Effective mass along ∇z from the ground state's density, in a hexagonal lattice with space group P312

In the infinite continuum, H = −∇² + (∇²√ρ)/√ρ has ground state √ρ, where

ρ = 1 − 0.08 C₁ − 0.15 C₂
C₁ = sin x − sin y − sin(x − y)
C₂ = cos(2x − y + z) + cos(x − 2y − z) + cos(x + y − z)

The coordinates are the phases of the reciprocal basis vectors, in which ∇² = ∂x² + ∂x∂y + ∂y² + 0.5∂z². For small k along ∇z the lowest band is φ|k|². Bound φ = m/m*, which is also a mean-field condensate's superfluid fraction at this density.

Bounds are rounded outwards (lower ones down, upper ones up). Percentages come from the printed numbers.

For periodic u, the state √ρ exp(iκ(z + u)) has energy κ²J, where J = ⟨ρ|∇(z + u)|²⟩ is a mean over the cell. The best u is exact to order κ², so φ = min J/0.5. Subdividing the cell proves 0.34 ≤ ρ ≤ 1.66, so φ ≥ 0.34. By Cauchy–Schwarz, any conserved current also gives a lower bound. A uniform one gives φ ≥ 1/⟨1/ρ⟩ ≥ 0.95, and straight streamlines (Leggett) the mean of each line's harmonic mean, φ ≥ 0.96. At fixed z, ρ averages to 1, so no u(z) improves on φ ≤ 1.

Any u has a residual r = ∇·ρ∇(z + u), and correcting it would lower J by exactly ⟨r (−∇·ρ∇)⁻¹ r⟩. Replacing ρ there by its extremes puts the minimum between J − R/0.34 and J − R/1.66, where R = ⟨r (−∇²)⁻¹ r⟩. These six waves are needed, with −∇²f = tf:

wave | t | mean square
f₁ = sin(2x − y + z) − sin(x − 2y − z) − sin(x + y − z) | 3.5 | 3/2
f₂ = [sin x − sin y − sin(x − y)] sin z | 1.5 | 3/4
f₃ = [sin 2x − sin 2y − sin(2x − 2y)] sin z | 4.5 | 3/4
f₄ = sin(2x − y − 2z) − sin(x − 2y + 2z) − sin(x + y + 2z) | 5 | 3/2
f₅ = cos(3x − 2y + z) − cos(3x − y + z) − cos(2x − 3y − z) + cos(2x + y − z) + cos(x − 3y − z) − cos(x + 2y − z) | 7.5 | 3
f₆ = sin(4x − 2y + 2z) − sin(2x − 4y − 2z) − sin(2x + 2y − 2z) | 14 | 3/2

∇z·∇C₁ = 0 and ∇z·∇C₂ = −0.5 f₁. So u = 0 has r = 0.075 f₁ and R = 0.075²×(3/2)/3.5 ≈ 0.002411, giving 0.9858 ≤ φ ≤ 0.9971. Next vary u in f₁.

−∇·(C₁∇f₁) = 2 f₂ − (7/2) f₃ + (5/2) f₅
−∇·(C₂∇f₁) = −(5/2) f₄ + (7/2) f₆

With coefficient c₁, J = 0.5 − 0.225 c₁ + 5.25 c₁². Near its minimum, u = 0.021 f₁ has J ≈ 0.4975903 and
r = 0.0015 f₁ + 0.00336 f₂ − 0.00588 f₃ − 0.007875 f₄ + 0.0042 f₅ + 0.011025 f₆.
Then R ≈ 5.106×10⁻⁵ (its largest parts being 36% from f₄, 26% from f₆ and 14% from f₅), so 0.99488 ≤ φ ≤ 0.99512. The best u has the symmetry of ∇z·∇ρ, and all such waves up to a cutoff give:

symmetrized waves in u | J/0.5 ≤ | φ ≥ | φ ≤ | width/(1 − φ) | time
9 with t ≤ 3.5 | 0.99517 | 0.99489 | 0.99512 | 4.7% | 2 ms
20 with t ≤ 7 | 0.99512 | 0.99498 | 0.99509 | 2.2% | 0.8 ms
45 with t ≤ 11.5 | 0.995098 | 0.995012 | 0.995081 | 1.4% | 1 ms
100 with t ≤ 19.5 | 0.9950672 | 0.9950644 | 0.9950666 | 0.045% | 2 ms
223 with t ≤ 33 | 0.99506612 | 0.99506606 | 0.99506611 | 0.0010% | 3 ms

So 1.00495835 ≤ m*/m ≤ 1.00495841. Second order in ρ − 1 gives 1 − 0.002411/0.5, which is provably too high, by about 2.3% of 1 − φ. Along ∇x, φ lies in [0.98008, 0.98010], so that direction is heavier.

Changing the modulation gives:

ρ | second order | certified φ
1 − 0.04 C₁ − 0.075 C₂ | 0.99879 | [0.99878, 0.99879]
1 − 0.15 C₂ | 0.99518 | [0.99510, 0.99511]
1 − 0.08 C₁ | 1 | 1